A lower bound worked in full for nitroallene (C₃H₃NO₂) with C2–C3 at 2.6 Å, (4e, 4o)

The model geometry is Cs, with these bond lengths in Å: C1–C2 1.29; C2–C3 1.30; C3–N 1.44; N–O1 1.21; N–O2 1.21; C1–H1, C1–H2 1.08; C3–H3 1.07. Angles: C1–C2–C3 180°, C2–C3–N 121°, O1–N–C3 116°, O2–N–C3 119°, H3–C3–N 114°, H1–C1–C2 122°. Dihedrals: H1–C1–C3–N −89°, C2–C3–N–O1 180°, O2–N–C3–C2 0°, H3–C3–N–O1 0°. From there C2–C3 is set to 2.6 Å, the pieces moving rigidly. H is the Coulomb Hamiltonian of 4 electrons in the 4 natural orbitals of a ¹A′ CASSCF/6-31G solution, with 20 inner orbitals (17 a′, 3 a″) kept full.

Orbitals (Cs labels; main atomic weights):
1 (a′): σ(C2–C3); C3 2p 34%, C2 2p 32%, C2 2s 19%
2 (a″): π(C2–C3); C3 2p 51%, C2 2p 42%
3 (a″): π*(C2–C3); C2 2p 51%, C3 2p 41%
4 (a′): σ*(C2–C3); C3 2p 35%, C2 2p 26%, C2 2s 20%

With E_pq = Σ_σ a†_pσ a_qσ, and leaving out the constant energy of the nuclei and inner orbitals, H = Σ h_pq E_pq + ½ Σ (pq|rs)(E_pq E_rs − δ_qr E_ps). The integrals below, rounded to whole millihartrees (mEh), define this finite model, whose lower bounds say nothing about the continuum. Those not related to them by permutation symmetry are zero.
h₁₁ = −1654, h₂₂ = −1345, h₃₃ = −1312, h₄₄ = −1523, h₁₄ = 11, h₂₃ = −44
(11|11) = 464, (22|22) = 363, (33|33) = 379, (44|44) = 478, (11|22) = 365, (11|33) = 369, (11|44) = 464, (22|33) = 367, (22|44) = 378, (33|44) = 382
(12|12) = 30, (13|13) = 24, (14|14) = 188, (23|23) = 180, (24|24) = 27, (34|34) = 32
(11|14) = −11, (11|23) = −10, (12|13) = −5, (12|34) = 30, (13|24) = 25, (13|34) = −6, (14|22) = 12, (14|23) = 150, (14|33) = −18, (14|44) = 6, (22|23) = 18, (23|33) = −18, (23|44) = 4, (24|34) = −2

Enclose its lowest singlet energy E by a trial state and a certificate short enough to check.

Energy bounds are rounded outwards (lower ones down, upper ones up), and floors on eigenvalues and the certificate's constant are rounded down. Gaps come from the printed energies.

The determinant Φ with occupations |2200⟩ has E₀ = 2h₁₁ + 2h₂₂ + (11|11) + (22|22) + 4(11|22) − 2(12|12) = −3771. These orthogonal functions have its spin:
E₄₂²Φ/2, with coupling to Φ (24|24) = 27, lies −2h₂₂ + 2h₄₄ − (22|22) + (44|44) − 4(11|22) + 4(11|44) + 2(12|12) − 2(14|14) = −161 above it
E₃₂E₄₁Φ, with squared norm 4 and coupling to Φ −2(13|24) + 4(14|23) = 550
E₃₁²E₄₂²Φ/4, with coupling to Φ 0
On Φ and these, H − E₀ has the lower triangle [0; 27, −161; 550, −110, 2294; 0, 24, 550, 422]. The coefficients 1, −1.6, −0.29, 0.32 give E ≤ −3771 − 810.1578/3.9988 ≤ −3973.60. Full CI, which is numerically exact, gives E ≤ −4031.323, so the correlation energy E₀ − E is 260.323 mEh.

On 4 electrons, H is a sum over pairs of K = (h + h′)/3 + v, where h and h′ act on the pair's two electrons and v is their repulsion. A singlet has on average 3 singlet and 3 triplet pairs. Each costs at least K's lowest eigenvalue for its spin (the D condition). The normalized pair 11 has 2×(−1654)/3 + 464 = −638.7, and 12 has (−1654 − 1345)/3 + 365 ± 30. Here are K's blocks, as rounded lower triangles, each with a floor on its eigenvalues that was proved by exact elimination.
Singlet 11, 14, 22, 23, 33, 44: [−638.7; −10.4, −407.0; 30.0, 0, −533.7; −7.1, 55.0, 4.7, −338.7; 24.0, −8.5, 180.0, −46.2, −495.7; 188.0, 13.7, 27.0, −2.8, 32.0, −537.3] ≥ −784.0
Singlet 12, 13, 24, 34: [−604.7; −29.7, −595.7; 15.7, 180.0, −551.0; 175.0, −20.3, −12.7, −531.0] ≥ −773.3
Triplet 12, 13, 24, 34: [−664.7; −19.7, −643.7; −15.7, −120.0, −605.0; −125.0, 8.3, −8.7, −595.0] ≥ −774.0
Triplet 14, 23: [−783.0; 5.0, −698.7] ≥ −783.3
So E ≥ −3×784.0 − 3×783.3 = −4701.9, a gap of 258% of the correlation energy.

Holes give the Q condition. The full shell has the Fock elements F₁₁ = −1654 + 464 + 2×365 − 30 + 2×369 − 24 + 2×464 − 188 = 964, F₂₂ = −1345 + 363 + 2×365 − 30 + 2×367 − 180 + 2×378 − 27 = 1001, F₃₃ = −1312 + 379 + 2×369 − 24 + 2×367 − 180 + 2×382 − 32 = 1067, F₄₄ = −1523 + 478 + 2×464 − 188 + 2×378 − 27 + 2×382 − 32 = 1156 and F₂₃ = −49, and the energy tr(h + F) = −1646. Its 4 holes have −F for h and the same repulsion, and form 3 singlet and 3 triplet pairs.
Singlet 11, 14, 22, 23, 33, 44: [−178.7; −15.6, −54.7; 30.0, 0, −304.3; −7.1, 55.0, 48.6, −142.3; 24.0, −8.5, 180.0, −2.4, −332.3; 188.0, 8.5, 27.0, −2.8, 32.0, −292.7] ≥ −502.8
Singlet 12, 13, 24, 34: [−260.0; 1.3, −284.0; 12.0, 180.0, −314.0; 175.0, −24.0, 18.3, −327.0] ≥ −495.1
Triplet 12, 13, 24, 34: [−320.0; 11.3, −332.0; −12.0, −120.0, −368.0; −125.0, 12.0, 22.3, −391.0] ≥ −498.8
Triplet 14, 23: [−430.7; 5.0, −502.3] ≥ −502.7
So E ≥ −1646 − 3×502.8 − 3×502.7 = −4662.5, a gap of 242%.

Subtracting squares first does better. Let γ_pq = ⟨E_pq⟩ and Γ_pq,rs = Σ_στ ⟨a†_pσ a†_qτ a_sτ a_rσ⟩ = Γ_qp,sr = Γ_rs,pq in a real state, so that ⟨H⟩ = Σ h_pq γ_pq + ½ Σ (pr|qs) Γ_pq,rs. ‖B‖² is ⟨B†B⟩ summed over any spin components, P†_pq = a†_p↑a†_q↓ + a†_q↑a†_p↓ (one term if p = q), and σ_pq = a†_p σ a_q with Pauli's matrices.
s₁ = ‖E₁₄ + 0.79E₂₃ + 0.68E₃₂ + 0.58E₄₁‖² = 0.3364γ₁₁ + 0.4624γ₂₂ + 0.6241γ₃₃ + γ₄₄ + 1.3364Γ₁₄,₄₁ + 1.0865Γ₂₃,₃₂ + 1.16Γ₁₁,₄₄ + 2.2764Γ₁₂,₄₃ + 2.3688Γ₁₃,₄₂ + 1.0744Γ₂₂,₃₃
s₂ = ‖E₁₂ + 0.57E₁₃ + 0.45E₄₃‖² = γ₂₂ + 0.5274γ₃₃ + 1.14γ₂₃ + Γ₁₂,₂₁ + 0.3249Γ₁₃,₃₁ + 0.2025Γ₃₄,₄₃ + 1.14Γ₁₂,₃₁ + 0.9Γ₁₃,₂₄ + 0.513Γ₁₃,₃₄
s₃ = ‖σ₁₃ + 0.9σ₁₂ − 0.67σ₄₂‖² = 3.7767γ₂₂ + 3γ₃₃ + 5.4γ₂₃ − 1.62Γ₁₂,₁₂ − 0.81Γ₁₂,₂₁ − 2Γ₁₃,₁₃ − Γ₁₃,₃₁ − 0.8978Γ₂₄,₂₄ − 0.4489Γ₂₄,₄₂ − 3.6Γ₁₂,₁₃ + 1.206Γ₁₂,₂₄ − 1.8Γ₁₂,₃₁ + 1.34Γ₁₂,₃₄ + 2.412Γ₁₂,₄₂ + 2.68Γ₁₂,₄₃
s₄ = ‖σ₁₁ + 0.29σ₁₄‖² = 3γ₁₁ + 0.2523γ₄₄ + 1.74γ₁₄ − 3Γ₁₁,₁₁ − 0.1682Γ₁₄,₁₄ − 0.0841Γ₁₄,₄₁ − 1.74Γ₁₁,₁₄
s₅ = ‖P†₁₁ + 0.53P†₄₄ + 0.25P†₂₂ + 0.12P†₃₃‖² = 1.3578 − γ₁₁ − 0.0625γ₂₂ − 0.0144γ₃₃ − 0.2809γ₄₄ + 0.5Γ₁₁,₁₁ + 0.03125Γ₂₂,₂₂ + 0.0072Γ₃₃,₃₃ + 0.14045Γ₄₄,₄₄ + 0.25Γ₁₁,₂₂ + 0.12Γ₁₁,₃₃ + 0.53Γ₁₁,₄₄ + 0.03Γ₂₂,₃₃ + 0.1325Γ₂₂,₄₄ + 0.0636Γ₃₃,₄₄
s₆ = ‖P†₂₂ + 0.8P†₂₃ + 0.53P†₃₃ + 0.34P†₁₄‖² = 2.7921 − 0.1156γ₁₁ − 1.64γ₂₂ − 0.9209γ₃₃ − 0.1156γ₄₄ − 2.448γ₂₃ + 0.1156Γ₁₄,₁₄ + 0.1156Γ₁₄,₄₁ + 0.5Γ₂₂,₂₂ + 0.64Γ₂₃,₂₃ + 0.64Γ₂₃,₃₂ + 0.14045Γ₃₃,₃₃ + 0.68Γ₁₄,₂₂ + 0.544Γ₁₄,₂₃ + 0.544Γ₁₄,₃₂ + 0.3604Γ₁₄,₃₃ + 1.6Γ₂₂,₂₃ + 0.53Γ₂₂,₃₃ + 0.848Γ₂₃,₃₃
s₇ = ‖E₁₄ + 0.59E₄₁ − 0.51E₃₃ + 0.42E₂₂‖² = 0.3481γ₁₁ + 0.1764γ₂₂ + 0.2601γ₃₃ + γ₄₄ + 1.3481Γ₁₄,₄₁ + 0.1764Γ₂₂,₂₂ − 0.4284Γ₂₃,₂₃ + 0.2601Γ₃₃,₃₃ + 1.18Γ₁₁,₄₄ + 1.3356Γ₁₂,₄₂ − 1.6218Γ₁₃,₄₃
s₈ = ‖P†₁₄ − 0.32P†₂₂ − 0.08P†₃₃ + 0.02P†₂₃‖² = 2.1096 − γ₁₁ − 0.1028γ₂₂ − 0.0068γ₃₃ − γ₄₄ + 0.016γ₂₃ + Γ₁₄,₁₄ + Γ₁₄,₄₁ + 0.0512Γ₂₂,₂₂ + 0.0004Γ₂₃,₂₃ + 0.0004Γ₂₃,₃₂ + 0.0032Γ₃₃,₃₃ − 0.64Γ₁₄,₂₂ + 0.04Γ₁₄,₂₃ + 0.04Γ₁₄,₃₂ − 0.16Γ₁₄,₃₃ − 0.0128Γ₂₂,₂₃ + 0.0256Γ₂₂,₃₃ − 0.0032Γ₂₃,₃₃
s₉ = ‖σ₁₂ − 0.76σ₁₃ + 0.21σ₄₂‖² = 3.1323γ₂₂ + 1.7328γ₃₃ − 4.56γ₂₃ − 2Γ₁₂,₁₂ − Γ₁₂,₂₁ − 1.1552Γ₁₃,₁₃ − 0.5776Γ₁₃,₃₁ − 0.0882Γ₂₄,₂₄ − 0.0441Γ₂₄,₄₂ + 3.04Γ₁₂,₁₃ − 0.42Γ₁₂,₂₄ + 1.52Γ₁₂,₃₁ + 0.3192Γ₁₂,₃₄ − 0.84Γ₁₂,₄₂ + 0.6384Γ₁₂,₄₃

In ⟨H⟩ − 107s₁ − 17.3s₂ − 7.6s₃ − 12.8s₄ − 87s₅ − 33s₆ − 8s₇ − 17s₈ − 0.4s₉, these coefficients change:
constant: −1.3578×87 − 2.7921×33 − 2.1096×17 ≥ −246.14
γ₁₁: −1654 − 0.3364×107 − 3×12.8 + 87 + 0.1156×33 − 0.3481×8 + 17 ≈ −1623.36
γ₂₂: −1345 − 0.4624×107 − 17.3 − 3.7767×7.6 + 0.0625×87 + 1.64×33 − 0.1764×8 + 0.1028×17 − 3.1323×0.4 ≈ −1381.84
γ₃₃: −1312 − 0.6241×107 − 0.5274×17.3 − 3×7.6 + 0.0144×87 + 0.9209×33 − 0.2601×8 + 0.0068×17 − 1.7328×0.4 ≈ −1381.72
γ₄₄: −1523 − 107 − 0.2523×12.8 + 0.2809×87 + 0.1156×33 − 8 + 17 ≈ −1595.98
γ₁₄: 22 − 1.74×12.8 ≈ −0.27
γ₂₃: −88 − 1.14×17.3 − 5.4×7.6 + 2.448×33 − 0.016×17 + 4.56×0.4 ≈ −66.43
Γ₁₁,₁₁: 232 + 3×12.8 − 0.5×87 = 226.9
Γ₁₂,₁₂: 365 + 1.62×7.6 + 2×0.4 ≈ 378.11
Γ₁₂,₂₁: 30 − 17.3 + 0.81×7.6 + 0.4 ≈ 19.26
Γ₁₃,₁₃: 369 + 2×7.6 + 1.1552×0.4 ≈ 384.66
Γ₁₃,₃₁: 24 − 0.3249×17.3 + 7.6 + 0.5776×0.4 ≈ 26.21
Γ₁₄,₁₄: 464 + 0.1682×12.8 − 0.1156×33 − 17 ≈ 445.34
Γ₁₄,₄₁: 188 − 1.3364×107 + 0.0841×12.8 − 0.1156×33 − 1.3481×8 − 17 ≈ 14.48
Γ₂₂,₂₂: 181.5 − 0.03125×87 − 0.5×33 − 0.1764×8 − 0.0512×17 ≈ 160
Γ₂₃,₂₃: 367 − 0.64×33 + 0.4284×8 − 0.0004×17 ≈ 349.3
Γ₂₃,₃₂: 180 − 1.0865×107 − 0.64×33 − 0.0004×17 ≈ 42.62
Γ₂₄,₂₄: 378 + 0.8978×7.6 + 0.0882×0.4 ≈ 384.86
Γ₂₄,₄₂: 27 + 0.4489×7.6 + 0.0441×0.4 ≈ 30.43
Γ₃₃,₃₃: 189.5 − 0.0072×87 − 0.14045×33 − 0.2601×8 − 0.0032×17 ≈ 182.1
Γ₃₄,₄₃: 32 − 0.2025×17.3 ≈ 28.5
Γ₄₄,₄₄: 239 − 0.14045×87 ≈ 226.78
Γ₁₁,₁₄: −22 + 1.74×12.8 ≈ 0.27
Γ₁₁,₂₂: 30 − 0.25×87 = 8.25
Γ₁₁,₃₃: 24 − 0.12×87 = 13.56
Γ₁₁,₄₄: 188 − 1.16×107 − 0.53×87 − 1.18×8 = 8.33
Γ₁₂,₁₃: −20 + 3.6×7.6 − 3.04×0.4 ≈ 6.14
Γ₁₂,₂₄: −1.206×7.6 + 0.42×0.4 ≈ −9
Γ₁₂,₃₁: −10 − 1.14×17.3 + 1.8×7.6 − 1.52×0.4 = −16.65
Γ₁₂,₃₄: 50 − 1.34×7.6 − 0.3192×0.4 ≈ 39.69
Γ₁₂,₄₂: 24 − 2.412×7.6 − 1.3356×8 + 0.84×0.4 = −4.68
Γ₁₂,₄₃: 300 − 2.2764×107 − 2.68×7.6 − 0.6384×0.4 ≈ 35.8
Γ₁₃,₂₄: 60 − 0.9×17.3 = 44.43
Γ₁₃,₃₄: −12 − 0.513×17.3 ≈ −20.87
Γ₁₃,₄₂: 300 − 2.3688×107 ≈ 46.54
Γ₁₃,₄₃: −36 + 1.6218×8 ≈ −23.03
Γ₁₄,₂₂: −0.68×33 + 0.64×17 = −11.56
Γ₁₄,₂₃: 60 − 0.544×33 − 0.04×17 ≈ 41.37
Γ₁₄,₃₂: 50 − 0.544×33 − 0.04×17 ≈ 31.37
Γ₁₄,₃₃: −12 − 0.3604×33 + 0.16×17 ≈ −21.17
Γ₂₂,₂₃: 36 − 1.6×33 + 0.0128×17 ≈ −16.58
Γ₂₂,₃₃: 180 − 1.0744×107 − 0.03×87 − 0.53×33 − 0.0256×17 ≈ 44.5
Γ₂₂,₄₄: 27 − 0.1325×87 ≈ 15.47
Γ₂₃,₃₃: −36 − 0.848×33 + 0.0032×17 ≈ −63.93
Γ₃₃,₄₄: 32 − 0.0636×87 ≈ 26.47
Sharing each, unrounded, among its equal moments gives new integrals, and a new K.
Singlet 11, 14, 22, 23, 33, 44: [−628.44; 0.13, −613.29; 8.25, −8.17, −601.23; −7.07, 36.37, −27.38, −529.27; 13.56, −14.97, 44.50, −60.86, −556.94; 8.33, 8.42, 15.47, −2.83, 26.47, −610.42] ≥ −632.56
Singlet 12, 13, 24, 34: [−604.37; −16.32, −590.82; −6.88, 45.48, −577.32; 37.75, −22.00, −9.07, −582.07] ≥ −632.69
Triplet 12, 13, 24, 34: [−642.88; 0.33, −643.24; −2.11, −1.05, −638.18; 1.94, 1.12, −5.07, −639.06] ≥ −643.79
Triplet 14, 23: [−642.26; 5.00, −614.50] ≥ −643.14
So E ≥ −246.14 − 3×632.69 − 3×643.79 = −4075.58, a gap of 17%, and with the short trial state −4075.58 ≤ E ≤ −3973.60.

What each square buys, with the weights optimized afresh each time:
square | E ≥ with those up to it | E ≥ with all but it
s₁ | −4242 | −4533
s₂ | −4214.0 | −4114.9
s₃ | −4181.9 | −4117.9
s₄ | −4146.8 | −4157.2
s₅ | −4126.8 | −4124.2
s₆ | −4095.9 | −4126.8
s₇ | −4084.0 | −4087.8
s₈ | −4075.9 | −4083.5
s₉ | −4074.8 | −4075.9

A semidefinite program over all squares of aa, a†a† and a†a (DQG) certifies −4036.55 (a gap of 2.0%, in 0.02 s). Adding T1 and T2′, the sums of two squares of cubic operators whose three-electron terms cancel, gives −4031.685 (a gap of 0.14%, in 0.06 s).